# A lower bound from sets of anticommuting Pauli strings: the π electrons of carbonyl ylide with its O–C3 bond stretched to 2.30 Å

Carbonyl ylide (C₂H₄O, SMILES C=[O+][CH2-], with its heavy atoms numbered from the left), with its O–C3 bond stretched from 1.29 to 2.30 Å. Bond lengths in Å: C1–O 1.28. We keep 4 electrons in 3 atom-centred combinations of RHF/6-31G* orbitals, and freeze the other 20. They are 1 = p(C1), 2 = p(O), 3 = p(C3). Only the Coulomb integrals (pp|qq) are kept, and the mean field of the others is included in h.

H = Σ h_pq E_pq + ½ Σ (pq|rs) (E_pq E_rs − δ_qr E_ps), where E_pq = a†_p↑ a_q↑ + a†_p↓ a_q↓. It is defined by these rounded integrals, in units of 10 millihartree, with h_pq = h_qp and (pq|rs) = (qp|rs) = (rs|pq). Any others are zero.
h11 = −108, h22 = −153, h33 = −120, h12 = −14, h23 = −2
(11|11) = 62, (11|22) = 36, (11|33) = 16, (22|22) = 81, (22|33) = 22, (33|33) = 54

Proved bounds are rounded outwards, and the gaps between them come from the printed numbers. Means, estimates and other approximate numbers below are rounded one at a time, so a list of them can miss its exact total in the last digit, and one that shows as zero may just be small. The bounds and gains that are used to compare choices come from unrounded coefficients, so a proof with rounded ones can differ from them. Choices that are combined are tuned again together, so their gains do not simply add.

The aim is to bound the lowest energy E with two up and two down electrons from below, mainly by using which terms of H anticommute.

## Pauli strings

Give each spin orbital a qubit, and write a string as its 3 up qubits, a dot and its 3 down qubits. The Jordan–Wigner mapping turns an occupation into (1 − Z)/2, and a hop a†_p a_q + a†_q a_p into (XZ…ZX + YZ…ZY)/2, running from p to q. With fixed numbers of up and down electrons, exchanging X and Y in a half that has an even number of each, as all of ours do, leaves a string's mean unchanged, and so does exchanging the two halves, in a ground state that is even or odd under reversing all spins. So we may add up the coefficients of such equivalent strings, and later use whichever of them is convenient. Then E is the mean, in that ground state, of
−257.75 + 25 ZII·III + 54.5 IZI·III + 55 IIZ·III + 18 ZZI·III + 8 ZIZ·III + 15.5 ZII·ZII + 18 ZII·IZI + 8 ZII·IIZ + 11 IZZ·III + 20.25 IZI·IZI + 11 IZI·IIZ + 13.5 IIZ·IIZ − 28 XXI·III − 4 IXX·III

Each string P has P² = 1, so 1 ± P = (1 ± P)²/2 is a square. Bounding every string by itself gives E ≥ −257.75 − 289.75 = −547.5.

## A trial state

H is small enough to diagonalize numerically, so we use the ground state and its energy to choose a short trial state, allowing up to nine configurations and 36 determinants in all. For an upper bound, mix these configurations, where |↑↓2⟩ means a†_1↑ a†_2↓ a†_3↑ a†_3↓ acting on the vacuum, and so on:
φ1 = |↑↓2⟩ − |↓↑2⟩
φ2 = |022⟩
φ3 = |202⟩
The determinant |↑↓2⟩ has the energy −108 − 153 − 2·120 + 54 + 36 + 2·16 + 2·22 = −335. By the Slater–Condon rules, the lower triangle of ⟨φi|H + 335|φj⟩ is
φ1: 0
φ2: −28, 12
φ3: −28, 0, 59
Take ψ = 10 φ1 + 9 φ2 + 4 φ3. Then ⟨ψ|H + 335|ψ⟩ = −5364 and ⟨ψ|ψ⟩ = 297, so E ≤ −335 − 5364/297 ≤ −353.06.

## Using the numbers of electrons

A term c P wastes |c| + c ⟨P⟩, which we work out, like the later slacks and sums of squares, from unrounded means. In ψ, the strings with only Z waste about 187.0, and the others waste 7.5. But the numbers of electrons are fixed, so
M↑ = 1 + ZII·III + IZI·III + IIZ·III
is zero. So we can add ½ (M B + B M) for any B, which is the product M B without the pairs of strings that anticommute. Each string in B adds its coefficient to all its products with a single Z, so it can reduce several of them at once. We can also subtract a product (1 ± P)(1 ± P′) of commuting strings, which is a square, and wastes little if one factor nearly vanishes in ψ. We let B have a constant, each single Z and each hop with a nonzero (pq|rr), and allow every product in which P and P′ are single Z, or are ZZ that share a Z. We expect good multiples to cancel the strings whose signs are wrong for ψ, and to leave large ones with the right sign, as the next step will need those. To find the multiples, we don't use ψ, but look ahead, and tune them for a high bound together with sets of anticommuting strings of any size, with a small penalty on the products. We keep those multiples throughout, though others may suit single strings or pairs better. With multiples that were tuned numerically, together with anticommuting sets, adding
M↑ (−29.5 − 7.5 ZII·III − 10.5 IZI·III − 0.5 IIZ·III − 6 III·ZII − 12 III·IZI − 2 III·IIZ)
and subtracting
9(1 − ZII·III)(1 − III·ZII) + 1.25(1 + IZI·III)(1 + III·IZI) + 11.5(1 + IIZ·III)(1 + III·IIZ)
leaves the constant −327.5 and these strings.

| string | coefficient | mean in ψ |
| --- | --- | --- |
| ZII·ZII | 0.5 | −0.35 |
| IZI·IZI | 7 | −0.35 |
| IZI·IIZ | −3 | 0.22 |
| XXI·III | −28 | 0.88 |
| IXX·III | −4 | 0.00 |

The products waste about 2.2. Now the strings with only Z waste about 7.2 and the others 7.5, and bounding each by itself gives E ≥ −327.5 − 42.5 = −370.

## Pairs of anticommuting strings

Two strings anticommute when the number of places at which they have different letters, neither of them I, is odd. If all the strings in A = Σ c P anticommute with each other, their cross terms cancel and A² = Σ c². So for any r ≥ √(Σ c²), r + A ≥ (r + A)²/2r ≥ 0, and the whole set costs r in place of Σ |c|. We take r to be that root, rounded up. A small term x that joins a large term z then adds only about x²/2z. So we expect a string whose mean is small to do best with a partner that is large and already has the right sign. A large string can be divided among several sets, and it is best divided in proportion to the sizes of its partners.

Searching numerically through the six inequivalent pairs for the best bound, and then dropping any that add little, gives these.

| set | r | slack in ψ |
| --- | --- | --- |
| 0.5 ZII·ZII − XXI·III | 1.12 | 0.07 |
| 7 IZI·IZI − 13.5 XXI·III | 15.21 | 0.96 |
| −3 IZI·IIZ − 5.8 XXI·III | 6.53 | 0.80 |
| −7.7 XXI·III − 4 IYY·III | 8.68 | 1.94 |

Hence E ≥ −327.5 − 1.12 − 15.21 − 6.53 − 8.68 = −359.04.

## Larger sets

The same square shows that the means of anticommuting strings obey the uncertainty relation Σ ⟨P⟩² ≤ 1. The bound above, with its best shares, would be reached if each string had the mean −c/r of its set, or ±1 outside any set. A larger set can help only if those means break the relation. Repeat the numerical search, with sets of any size. Its result includes two larger sets. The table has those. The last column is what each would add alone to the pairs' bound (computed, not proved).

| source | strings | means that reach the bound | their sum of squares | the same sum in ψ | gain |
| --- | --- | --- | --- | --- | --- |
| the search | IZI·IZI, XXI·III, IYY·III | −0.46, 0.89, 0.46 | 1.21 | 0.89 | 1.2 |
| the search | IZI·IIZ, XXI·III, IYY·III | 0.46, 0.89, 0.46 | 1.21 | 0.81 | 0.9 |

In full, that search gives these sets.

| set | r | slack in ψ |
| --- | --- | --- |
| 0.5 ZII·ZII − 1.2 XXI·III | 1.3 | 0.08 |
| 7 IZI·IZI − 18.8 XXI·III − 2.8 IYY·III | 20.26 | 1.37 |
| −3 IZI·IIZ − 8 XXI·III − 1.2 IYY·III | 8.63 | 0.97 |

Hence E ≥ −327.5 − 1.3 − 20.26 − 8.63 = −357.69.

## Result

So −357.69 ≤ E ≤ −353.06 is proved for this Hamiltonian. The window is 4.63 wide (about 46 millihartree). Diagonalizing in floating point gives E ≈ −353.22, which isn't part of the proof.

# The same method for one C–S σ bond and one lone pair of thioacetaldehyde with its C2–S bond stretched to 2.25 Å

Thioacetaldehyde (C₂H₄S, SMILES CC=S, with its heavy atoms numbered from the left), with its C2–S bond stretched from 1.61 to 2.25 Å. We keep 4 electrons in 3 localized RHF/6-31G* orbitals, and freeze the other 28. Filled in the mean field: 1 = σ(C2–S), 2 = p(S). Empty: 3 = σ*(C2–S). Only the repulsion integrals that round to at least 20 millihartree in size are kept, and the mean field of the others is included in h.

H = Σ h_pq E_pq + ½ Σ (pq|rs) (E_pq E_rs − δ_qr E_ps), where E_pq = a†_p↑ a_q↑ + a†_p↓ a_q↓. It is defined by these rounded integrals, in units of 10 millihartree, with h_pq = h_qp and (pq|rs) = (qp|rs) = (rs|pq). Any others are zero.
h11 = −176, h22 = −139, h33 = −135, h13 = 4
(11|11) = 57, (11|22) = 30, (11|33) = 43, (22|22) = 46, (22|33) = 38, (33|33) = 44
(13|13) = 12, (23|23) = 2
(11|13) = 10, (22|13) = −7

The aim is to bound the lowest energy E with two up and two down electrons from below, mainly by using which terms of H anticommute.

## Pauli strings

Give each spin orbital a qubit, and write a string as its 3 up qubits, a dot and its 3 down qubits. With fixed numbers of up and down electrons, exchanging X and Y in a half that has an even number of each, as all of ours do, leaves a string's mean unchanged, and so does exchanging the two halves, in a ground state that is even or odd under reversing all spins. So we may add up the coefficients of such equivalent strings, and later use whichever of them is convenient. Then E is the mean, in that ground state, of
−309.25 + 80.5 ZII·III + 49 IZI·III + 39 IIZ·III + 15 ZZI·III + 15.5 ZIZ·III + 14.25 ZII·ZII + 15 ZII·IZI + 21.5 ZII·IIZ + 18 IZZ·III + 11.5 IZI·IZI + 19 IZI·IIZ + 11 IIZ·IIZ + 7 XIX·III + 4 XZX·III − 10 XZX·ZII + 7 XZX·IZI + 12 XZX·XZX + 2 IXX·IXX

Bounding every string by itself gives E ≥ −309.25 − 351.25 = −660.5.

## A trial state

H is small enough to diagonalize numerically, so we use the ground state and its energy to choose a short trial state, allowing up to nine configurations and 36 determinants in all. For an upper bound, mix these configurations, where |220⟩ means a†_1↑ a†_1↓ a†_2↑ a†_2↓ acting on the vacuum, and so on:
φ1 = |220⟩
φ2 = |022⟩
The determinant |220⟩ has the energy −2·176 − 2·139 + 57 + 46 + 4·30 = −407. By the Slater–Condon rules, the lower triangle of ⟨φi|H + 407|φj⟩ is
φ1: 0
φ2: 12, 97
Take ψ = 10 φ1 − φ2. Then ⟨ψ|H + 407|ψ⟩ = −143 and ⟨ψ|ψ⟩ = 101, so E ≤ −407 − 143/101 ≤ −408.41.

## Using the numbers of electrons

A term c P wastes |c| + c ⟨P⟩, which we work out, like the later slacks and sums of squares, from unrounded means. In ψ, the strings with only Z waste about 212.5, and the others waste 39.6. But the numbers of electrons are fixed, so
M↑ = 1 + ZII·III + IZI·III + IIZ·III
is zero. So we can add ½ (M B + B M) for any B, which is the product M B without the pairs of strings that anticommute. With multiples that were tuned numerically, together with anticommuting sets, adding
M↑ (−34 − 11.75 ZII·III − 3.25 IZI·III − 3.75 IIZ·III − 13.75 III·ZII − 11.25 III·IZI − 7.75 III·IIZ − 4 XZX·III)
and subtracting
0.5(1 + ZII·III)(1 + III·ZII) + 0.25(1 + IZI·III)(1 + III·IZI) + 3.25(1 − IIZ·III)(1 − III·IIZ)
leaves the constant −366 and these strings.

| string | coefficient | mean in ψ |
| --- | --- | --- |
| ZII·III | 20 | −0.98 |
| ZII·IZI | −10 | 0.98 |
| IZZ·III | 11 | −0.98 |
| XIX·III | 3 | 0.00 |
| XZX·ZII | −10 | 0.00 |
| XZX·IZI | 7 | 0.00 |
| XZX·XZX | 12 | −0.20 |
| IXX·IXX | 2 | 0.00 |

The products waste about 0.1. Now the strings with only Z waste about 0.8 and the others 31.6, and bounding each by itself gives E ≥ −366 − 75 = −441.

## Pairs of anticommuting strings

Searching numerically through the 20 inequivalent pairs for the best bound, and then dropping any that add little, gives these.

| set | r | slack in ψ |
| --- | --- | --- |
| 3.3 IZZ·III + 3 XIX·III | 4.46 | 1.23 |
| 5 ZII·III − 4 XZX·ZII | 6.41 | 1.51 |
| −7.5 ZII·IZI − 6 XZX·ZII | 9.61 | 2.26 |
| 7.7 IZZ·III + 7 XZX·IZI | 10.41 | 2.86 |
| 15 ZII·III + 12 XZX·XZX | 19.21 | 2.13 |
| −2.5 ZII·IZI + 2 IYY·IXX | 3.21 | 0.76 |

Hence E ≥ −366 − 4.46 − 6.41 − 9.61 − 10.41 − 19.21 − 3.21 = −419.31.

## Larger sets

Repeat the numerical search, with sets of any size. Its result includes three larger sets. The table has those, and for comparison four random sets, cut to their three largest strings. The last column is what each would add alone to the pairs' bound (computed, not proved).

| source | strings | means that reach the bound | their sum of squares | the same sum in ψ | gain |
| --- | --- | --- | --- | --- | --- |
| the search | ZII·III, XZX·ZII, XZX·XZX | −0.78, 0.62, −0.62 | 1.39 | 1.00 | 3.0 |
| the search | ZII·IZI, XZX·IZI, IYY·IXX | 0.78, −0.67, −0.62 | 1.45 | 0.96 | 0.8 |
| the search | IZZ·III, XZX·ZII, XZX·XZX | −0.74, 0.62, −0.62 | 1.33 | 1.00 | 0.3 |
| random | ZII·IZI, XIX·III, IYY·IXX | 0.78, −0.67, −0.62 | 1.45 | 0.96 | 0.8 |
| random | ZII·IZI, XZX·ZII, XZX·XZX | 0.78, 0.62, −0.62 | 1.39 | 1.00 | 1.6 |
| random | XIX·III, ZII·XZX, IYY·IXX | −0.67, 0.62, −0.62 | 1.23 | 0.00 | 0.2 |
| random | XZX·ZII, IZI·XZX, IXX·IYY | 0.62, −0.67, −0.62 | 1.23 | 0.00 | 0.2 |

In full, that search gives these sets.

| set | r | slack in ψ |
| --- | --- | --- |
| 5 IZZ·III + 3 XIX·III | 5.84 | 0.94 |
| 20 ZII·III − 7.7 XZX·ZII + 9.2 XZX·XZX | 23.33 | 1.90 |
| 6 IZZ·III − 2.3 XZX·ZII + 2.8 XZX·XZX | 7.01 | 0.57 |
| −10 ZII·IZI + 7 XZX·IZI + 2 IYY·IXX | 12.37 | 2.57 |

Hence E ≥ −366 − 5.84 − 23.33 − 7.01 − 12.37 = −414.55.

## Result

So −414.55 ≤ E ≤ −408.41 is proved for this Hamiltonian. The window is 6.14 wide (about 61 millihartree). Diagonalizing in floating point gives E ≈ −408.63, which isn't part of the proof.

# The same method for the π electrons of diaminocarbene

Diaminocarbene (CH₄N₂, SMILES N[C]N, with its heavy atoms numbered from the left). Bond lengths in Å: N1–C, C–N3 1.33. We keep 4 electrons in 3 localized RHF/cc-pVDZ orbitals, and freeze the other 20. Filled in the mean field: 1 = π(N1–C), 2 = π(C–N3). Empty: 3 = π*(N1–C–N3). Only the repulsion integrals that round to at least 20 millihartree in size are kept, and the mean field of the others is included in h.

H = Σ h_pq E_pq + ½ Σ (pq|rs) (E_pq E_rs − δ_qr E_ps), where E_pq = a†_p↑ a_q↑ + a†_p↓ a_q↓. It is defined by these rounded integrals, in units of 10 millihartree, with h_pq = h_qp and (pq|rs) = (qp|rs) = (rs|pq). Any others are zero.
h11 = −155, h22 = −155, h33 = −113, h12 = −6
(11|11) = 59, (11|22) = 25, (11|33) = 40, (22|22) = 59, (22|33) = 40, (33|33) = 54
(13|13) = 7, (23|23) = 7
(11|13) = 9, (11|23) = −5, (22|13) = −5, (22|23) = 9, (33|12) = 2, (33|13) = −5, (33|23) = −5

The aim is to bound the lowest energy E with two up and two down electrons from below, mainly by using which terms of H anticommute.

## Pauli strings

Give each spin orbital a qubit, and write a string as its 3 up qubits, a dot and its 3 down qubits. With fixed numbers of up and down electrons, exchanging X and Y in a half that has an even number of each, as all of ours do, leaves a string's mean unchanged, and so does exchanging the two halves, in a ground state that is even or odd under reversing all spins. So we may add up the coefficients of such equivalent strings, and later use whichever of them is convenient. Then E is the mean, in that ground state, of
−282 + 64 ZII·III + 64 IZI·III + 13 IIZ·III + 12.5 ZZI·III + 16.5 ZIZ·III + 14.75 ZII·ZII + 12.5 ZII·IZI + 20 ZII·IIZ + 16.5 IZZ·III + 14.75 IZI·IZI + 20 IZI·IIZ + 13.5 IIZ·IIZ − 8 XXI·III − 2 XXZ·III − 2 XXI·IIZ + 5 XIX·III − 6 XZX·III − 9 XZX·ZII + 5 XZX·IZI + 5 XZX·IIZ − 6 IXX·III + 5 ZXX·III + 5 IXX·ZII − 9 IXX·IZI + 5 IXX·IIZ + 7 XZX·XZX + 7 IXX·IXX

Bounding every string by itself gives E ≥ −282 − 368 = −650.

## A trial state

H is small enough to diagonalize numerically, so we use the ground state and its energy to choose a short trial state, allowing up to nine configurations and 36 determinants in all. For an upper bound, mix these configurations, where |220⟩ means a†_1↑ a†_1↓ a†_2↑ a†_2↓ acting on the vacuum, and so on:
φ1 = |220⟩
φ2 = |202⟩ + |022⟩
The determinant |220⟩ has the energy −2·155 − 2·155 + 59 + 59 + 4·25 = −402. By the Slater–Condon rules, the lower triangle of ⟨φi|H + 402|φj⟩ is
φ1: 0
φ2: 14, 250
Take ψ = 20 φ1 − φ2. Then ⟨ψ|H + 402|ψ⟩ = −310 and ⟨ψ|ψ⟩ = 402, so E ≤ −402 − 310/402 ≤ −402.77.

## Using the numbers of electrons

A term c P wastes |c| + c ⟨P⟩, which we work out, like the later slacks and sums of squares, from unrounded means. In ψ, the strings with only Z waste about 162.6, and the others waste 84.6. But the numbers of electrons are fixed, so
M↑ = 1 + ZII·III + IZI·III + IIZ·III
is zero. So we can add ½ (M B + B M) for any B, which is the product M B without the pairs of strings that anticommute. With multiples that were tuned numerically, together with anticommuting sets, adding
M↑ (−35.25 − 6.25 ZII·III − 6.25 IZI·III − 3.5 IIZ·III − 14.75 III·ZII − 14.75 III·IZI − 5.25 III·IIZ + 2 XXI·III + 3 III·XZX + 5.5 III·IXX)
and subtracting
10.75(1 − IIZ·III)(1 − III·IIZ)
leaves the constant −344 and these strings.

| string | coefficient | mean in ψ |
| --- | --- | --- |
| ZII·III | 7.75 | −1.00 |
| IZI·III | 7.75 | −1.00 |
| IIZ·III | −9.5 | 0.99 |
| ZIZ·III | 6.75 | −1.00 |
| ZII·IZI | −17 | 0.99 |
| IZZ·III | 6.75 | −1.00 |
| IIZ·IIZ | −2.5 | 1.00 |
| XXI·III | −6 | 0.00 |
| XXI·IIZ | −2 | 0.00 |
| XIX·III | 5 | 0.00 |
| XZX·III | −3 | 0.00 |
| XZX·ZII | −6 | 0.00 |
| XZX·IZI | 8 | 0.00 |
| XZX·IIZ | 8 | 0.00 |
| IXX·III | −0.5 | 0.00 |
| ZXX·III | 5 | 0.00 |
| IXX·ZII | 10.5 | 0.00 |
| IXX·IZI | −3.5 | 0.00 |
| IXX·IIZ | 10.5 | 0.00 |
| XZX·XZX | 7 | −0.10 |
| IXX·IXX | 7 | −0.10 |

The product wastes about 0.2. Now the strings with only Z waste about 0.4 and the others 80.6, and bounding each by itself gives E ≥ −344 − 140 = −484.

## Pairs of anticommuting strings

Searching numerically through the 144 inequivalent pairs for the best bound, and then dropping any that add little, gives these.

| set | r | slack in ψ |
| --- | --- | --- |
| 5.85 ZII·III − 6 XXI·III | 8.38 | 2.56 |
| −4.1 IIZ·III + 5 XIX·III | 6.47 | 2.41 |
| −2.5 IIZ·III − 3 XZX·III | 3.91 | 1.43 |
| −5.8 ZII·IZI − 6 XZX·ZII | 8.35 | 2.61 |
| 1.9 ZII·III + 2 XZX·IZI | 2.76 | 0.87 |
| −3.4 ZII·IZI + 3.4 XZX·IZI | 4.81 | 1.44 |
| −7.8 ZII·IZI + 8 XZX·IIZ | 11.18 | 3.46 |
| 6.35 IZI·III + 6.4 IYY·ZII | 9.02 | 2.70 |
| −2.9 IIZ·III − 3.5 IYY·IZI | 4.55 | 1.68 |
| 1.4 IZI·III + 1.4 IYY·IIZ | 1.98 | 0.59 |
| −2.5 IIZ·IIZ + 2.6 IZI·XZX | 3.61 | 1.11 |
| 5 ZXX·III + 5 IIZ·IXX | 7.08 | 7.08 |
| 4.1 IYY·ZII + 4.1 IIZ·IXX | 5.8 | 5.80 |
| 6.75 IZZ·III + 7 XZX·XZX | 9.73 | 2.32 |
| 6.75 ZIZ·III + 7 IYY·IXX | 9.73 | 2.32 |

That leaves, outside any set,
−2 XXI·IIZ − 0.5 IXX·III
whose sizes add up to 2.5, with a slack of about 2.50 in ψ.
Hence E ≥ −344 − 8.38 − 6.47 − 3.91 − 8.35 − 2.76 − 4.81 − 11.18 − 9.02 − 4.55 − 1.98 − 3.61 − 7.08 − 5.8 − 9.73 − 9.73 − 2.5 = −443.86.

## Larger sets

Repeat the numerical search, with sets of any size. Its result includes eleven larger sets. The table has the three with the largest r, and for comparison four random sets, cut to their three largest strings. The last column is what each would add alone to the pairs' bound (computed, not proved).

| source | strings | means that reach the bound | their sum of squares | the same sum in ψ | gain |
| --- | --- | --- | --- | --- | --- |
| the search | ZII·IZI, XZX·ZII, III·XXI, IIZ·IYY, XZX·XZX, IXX·IYY | 0.70, 0.72, 0.72, −0.71, −0.72, −0.72 | 3.05 | 1.00 | 9.1 |
| the search | IIZ·III, XZX·IZI, ZYY·III | 0.64, −0.72, −0.71 | 1.42 | 0.98 | 1.0 |
| the search | ZII·III, XXI·III, XZX·IIZ, XZX·XZX | −0.70, 0.72, −0.72, −0.72 | 2.03 | 1.00 | 4.2 |
| random | ZII·IZI, XZX·IIZ, XZX·YZY | 0.70, −0.72, −0.72 | 1.52 | 0.99 | 1.7 |
| random | IZZ·III, XXI·III, YIY·III | −0.69, 0.72, −0.77 | 1.59 | 0.99 | 1.0 |
| random | XXI·IIZ, XZX·IIZ, III·XIX | 1.00, −0.72, −0.77 | 2.11 | 0.00 | 1.6 |
| random | ZII·XZX, IIZ·IXX, IYY·IXX | 0.72, −0.71, −0.72 | 1.53 | 0.01 | 1.1 |

In full, that search gives these sets.

| set | r | slack in ψ |
| --- | --- | --- |
| 2.2 IZZ·III − 0.3 XXI·III + 1.4 YIY·III | 2.63 | 0.44 |
| 4.55 IZZ·III − 0.6 XXI·III + 2.9 XZX·IZI | 5.43 | 0.90 |
| −6.3 IIZ·III + 5.1 XZX·IZI + 5 ZYY·III | 9.53 | 3.29 |
| 3.2 IZI·III − 0.5 XXI·III + 2.2 IYY·ZII | 3.92 | 0.74 |
| 6.75 ZIZ·III − XXI·III + 4.6 IYY·ZII | 8.23 | 1.51 |
| −2.5 IIZ·IIZ + 3.6 XIX·III − 2.1 IYY·IZI + 2.7 IIZ·XZX + 3.7 ZII·IXX | 6.68 | 4.18 |
| 7.75 ZII·III − XXI·III + 3.6 XZX·IIZ + 2 XZX·XZX | 8.84 | 0.93 |
| −3.2 IIZ·III − 3 XZX·III + 1.9 IXX·IIZ + 1.1 IXX·IXX | 4.91 | 1.63 |
| 4.55 IZI·III − 2 XXI·IIZ + 2.1 IYY·IIZ + 1.2 IXX·IXX | 5.53 | 0.88 |
| −13.6 ZII·IZI − 6 XZX·ZII − 2.1 III·XXI + 6.5 IIZ·IYY + 4 XZX·XZX + 3.8 IXX·IYY | 17.27 | 3.03 |
| −3.4 ZII·IZI − 0.5 XXI·III + 1.7 XZX·IIZ − 1.4 IZI·IXX + XZX·XZX + 0.9 IYY·IXX | 4.3 | 0.74 |

That leaves, outside any set,
−0.5 IXX·III
whose sizes add up to 0.5, with a slack of about 0.50 in ψ.
Hence E ≥ −344 − 2.63 − 5.43 − 9.53 − 3.92 − 8.23 − 6.68 − 8.84 − 4.91 − 5.53 − 17.27 − 4.3 − 0.5 = −421.77.

## Result

So −421.77 ≤ E ≤ −402.77 is proved for this Hamiltonian. The window is 19.00 wide (about 190 millihartree). Diagonalizing in floating point gives E ≈ −402.78, which isn't part of the proof.

# The same method for the π electrons of diaminocarbene with its N1–C and C–N3 bonds stretched to 2.15 Å

Diaminocarbene (CH₄N₂, SMILES N[C]N, with its heavy atoms numbered from the left), with its N1–C and C–N3 bonds stretched from 1.33 to 2.15 Å. We keep 4 electrons in 3 localized RHF/cc-pVDZ orbitals, and freeze the other 20. Filled in the mean field: 1 = p(N1), 2 = p(N3). Empty: 3 = p(C). Only the repulsion integrals that round to at least 20 millihartree in size are kept, and the mean field of the others is included in h.

H = Σ h_pq E_pq + ½ Σ (pq|rs) (E_pq E_rs − δ_qr E_ps), where E_pq = a†_p↑ a_q↑ + a†_p↓ a_q↓. It is defined by these rounded integrals, in units of 10 millihartree, with h_pq = h_qp and (pq|rs) = (qp|rs) = (rs|pq). Any others are zero.
h11 = −128, h22 = −128, h33 = −93, h12 = −1, h13 = 4, h23 = 4
(11|11) = 61, (11|22) = 15, (11|33) = 25, (22|22) = 61, (22|33) = 25, (33|33) = 57
(13|13) = 3, (23|23) = 3
(11|13) = −8, (11|23) = 2, (22|13) = 2, (22|23) = −8, (33|13) = 5, (33|23) = 5

The aim is to bound the lowest energy E with two up and two down electrons from below, mainly by using which terms of H anticommute.

## Pauli strings

Give each spin orbital a qubit, and write a string as its 3 up qubits, a dot and its 3 down qubits. With fixed numbers of up and down electrons, exchanging X and Y in a half that has an even number of each, as all of ours do, leaves a string's mean unchanged, and so does exchanging the two halves, in a ground state that is even or odd under reversing all spins. So we may add up the coefficients of such equivalent strings, and later use whichever of them is convenient. Then E is the mean, in that ground state, of
−242.25 + 59 ZII·III + 59 IZI·III + 17.5 IIZ·III + 7.5 ZZI·III + 11 ZIZ·III + 15.25 ZII·ZII + 7.5 ZII·IZI + 12.5 ZII·IIZ + 11 IZZ·III + 15.25 IZI·IZI + 12.5 IZI·IIZ + 14.25 IIZ·IIZ − 2 XXI·III − 2 XIX·III + 9 XZX·III + 8 XZX·ZII − 2 XZX·IZI − 5 XZX·IIZ + 9 IXX·III − 2 ZXX·III − 2 IXX·ZII + 8 IXX·IZI − 5 IXX·IIZ + 3 XZX·XZX + 3 IXX·IXX

Bounding every string by itself gives E ≥ −242.25 − 302.25 = −544.5.

## A trial state

H is small enough to diagonalize numerically, so we use the ground state and its energy to choose a short trial state, allowing up to nine configurations and 36 determinants in all. For an upper bound, mix these configurations, where |220⟩ means a†_1↑ a†_1↓ a†_2↑ a†_2↓ acting on the vacuum, and so on:
φ1 = |220⟩
φ2 = |202⟩ + |022⟩
The determinant |220⟩ has the energy −2·128 − 2·128 + 61 + 61 + 4·15 = −330. By the Slater–Condon rules, the lower triangle of ⟨φi|H + 330|φj⟩ is
φ1: 0
φ2: 6, 200
Take ψ = 50 φ1 − φ2. Then ⟨ψ|H + 330|ψ⟩ = −400 and ⟨ψ|ψ⟩ = 2502, so E ≤ −330 − 400/2502 ≤ −330.15.

## Using the numbers of electrons

A term c P wastes |c| + c ⟨P⟩, which we work out, like the later slacks and sums of squares, from unrounded means. In ψ, the strings with only Z waste about 154.6, and the others waste 59.8. But the numbers of electrons are fixed, so
M↑ = 1 + ZII·III + IZI·III + IIZ·III
is zero. So we can add ½ (M B + B M) for any B, which is the product M B without the pairs of strings that anticommute. With multiples that were tuned numerically, together with anticommuting sets, adding
M↑ (−32.5 − 3.75 ZII·III − 3.75 IZI·III − 7.25 IIZ·III − 7.75 III·ZII − 7.75 III·IZI − 4.75 III·IIZ − 2.75 III·XZX − 2.75 III·IXX)
and subtracting
7.5(1 + ZII·III)(1 + III·ZII) + 7.5(1 + IZI·III)(1 + III·IZI) + 13.5(1 − IIZ·III)(1 − III·IIZ)
leaves the constant −318 and these strings.

| string | coefficient | mean in ψ |
| --- | --- | --- |
| ZII·IZI | −8 | 1.00 |
| IIZ·IIZ | −4 | 1.00 |
| XXI·III | −2 | 0.00 |
| XIX·III | −2 | 0.00 |
| XZX·III | 6.25 | 0.00 |
| XZX·ZII | 5.25 | 0.00 |
| XZX·IZI | −4.75 | 0.00 |
| XZX·IIZ | −7.75 | 0.00 |
| IXX·III | 6.25 | 0.00 |
| ZXX·III | −2 | 0.00 |
| IXX·ZII | −4.75 | 0.00 |
| IXX·IZI | 5.25 | 0.00 |
| IXX·IIZ | −7.75 | 0.00 |
| XZX·XZX | 3 | −0.04 |
| IXX·IXX | 3 | −0.04 |

The products waste about 0.1. Now the strings with only Z waste about 0.0 and the others 59.8, and bounding each by itself gives E ≥ −318 − 72 = −390.

## Pairs of anticommuting strings

Searching numerically through the 87 inequivalent pairs for the best bound, and then dropping any that add little, gives these.

| set | r | slack in ψ |
| --- | --- | --- |
| −2.6 ZII·IZI + 2.6 XZX·III | 3.68 | 1.08 |
| −1.6 ZII·IZI + 1.6 XZX·ZII | 2.27 | 0.67 |
| −ZII·IZI − XZX·IIZ | 1.42 | 0.42 |
| −4 IIZ·IIZ − 3.95 IYY·ZII | 5.63 | 1.63 |
| 3.65 XZX·III + 3.65 ZII·XZX | 5.17 | 5.17 |
| −2 XIX·III − 2 IIZ·XZX | 2.83 | 2.83 |
| −4.75 XZX·IZI − 4.75 IIZ·XZX | 6.72 | 6.72 |
| −0.8 ZII·IZI − 0.8 ZII·IXX | 1.14 | 0.34 |
| 4.95 IXX·III + 5.25 IZI·IXX | 7.22 | 7.22 |
| 1.3 IYY·III − 1.4 IIZ·IXX | 1.92 | 1.92 |
| −2 ZII·IZI − 2 III·ZXX | 2.83 | 0.83 |
| −3.15 IIZ·IYY + 3 XZX·XZX | 4.35 | 4.23 |
| −3.2 IIZ·IXX + 3 IYY·IXX | 4.39 | 4.27 |

That leaves, outside any set,
−2 XXI·III
whose sizes add up to 2, with a slack of about 2.00 in ψ.
Hence E ≥ −318 − 3.68 − 2.27 − 1.42 − 5.63 − 5.17 − 2.83 − 6.72 − 1.14 − 7.22 − 1.92 − 2.83 − 4.35 − 4.39 − 2 = −369.57.

## Larger sets

Repeat the numerical search, with sets of any size. Its result includes six larger sets. The table has the three with the largest r, and for comparison four random sets, cut to their three largest strings. The last column is what each would add alone to the pairs' bound (computed, not proved).

| source | strings | means that reach the bound | their sum of squares | the same sum in ψ | gain |
| --- | --- | --- | --- | --- | --- |
| the search | IIZ·IIZ, XZX·III, IXX·III, IIZ·XZX, IIZ·IXX | 0.71, −0.71, −0.69, 0.71, 0.73 | 2.50 | 1.00 | 4.5 |
| the search | ZII·IZI, XXI·III, XZX·ZII, ZII·IXX, XZX·YZY | 0.71, 1.00, −0.71, 0.71, −0.69 | 2.97 | 1.00 | 3.8 |
| the search | ZII·IZI, XXI·III, XZX·IZI, IZI·IXX, IYY·IXX | 0.71, 1.00, 0.71, −0.73, −0.69 | 3.00 | 1.00 | 4.7 |
| random | ZII·IZI, XZX·ZII, IIZ·IXX | 0.71, −0.71, 0.73 | 1.53 | 1.00 | 1.1 |
| random | XZX·ZII, IXX·IZI, IZI·XZX | −0.71, −0.73, 0.71 | 1.53 | 0.00 | 1.2 |
| random | XZX·ZII, IXX·IIZ, YZY·XZX | −0.71, 0.73, −0.69 | 1.50 | 0.00 | 1.5 |
| random | IYY·III, IZI·XZX, IZI·IXX | −0.69, 0.71, −0.73 | 1.50 | 0.00 | 2.0 |

In full, that search gives these sets.

| set | r | slack in ψ |
| --- | --- | --- |
| −0.6 IIZ·IIZ − 2 XIX·III + 1.4 IYY·IZI − 1.4 IIZ·XZX − 1.4 ZII·IXX | 3.2 | 2.60 |
| −0.6 IIZ·IIZ − 1.3 XZX·IZI − 2 ZYY·III − 1.3 IIZ·XZX + 1.3 IZI·IXX | 3.08 | 2.48 |
| −0.4 IIZ·IIZ + 1.2 XZX·ZII + IXX·III − 0.9 IZI·XZX − 1.2 IIZ·IXX | 2.21 | 1.81 |
| −2.4 IIZ·IIZ + 6.25 XZX·III + 5.25 IXX·III − 5.05 IIZ·XZX − 6.55 IIZ·IXX | 11.87 | 9.47 |
| −4.5 ZII·IZI − 1.1 XXI·III + 4.05 XZX·ZII − 3.35 ZII·IXX + 3 XZX·YZY | 7.63 | 3.02 |
| −3.5 ZII·IZI − 0.9 XXI·III − 2.55 XZX·IZI + 2.55 IZI·IXX + 3 IYY·IXX | 5.93 | 2.32 |

Hence E ≥ −318 − 3.2 − 3.08 − 2.21 − 11.87 − 7.63 − 5.93 = −351.92.

## Result

So −351.92 ≤ E ≤ −330.15 is proved for this Hamiltonian. The window is 21.77 wide (about 218 millihartree). Diagonalizing in floating point gives E ≈ −330.22, which isn't part of the proof.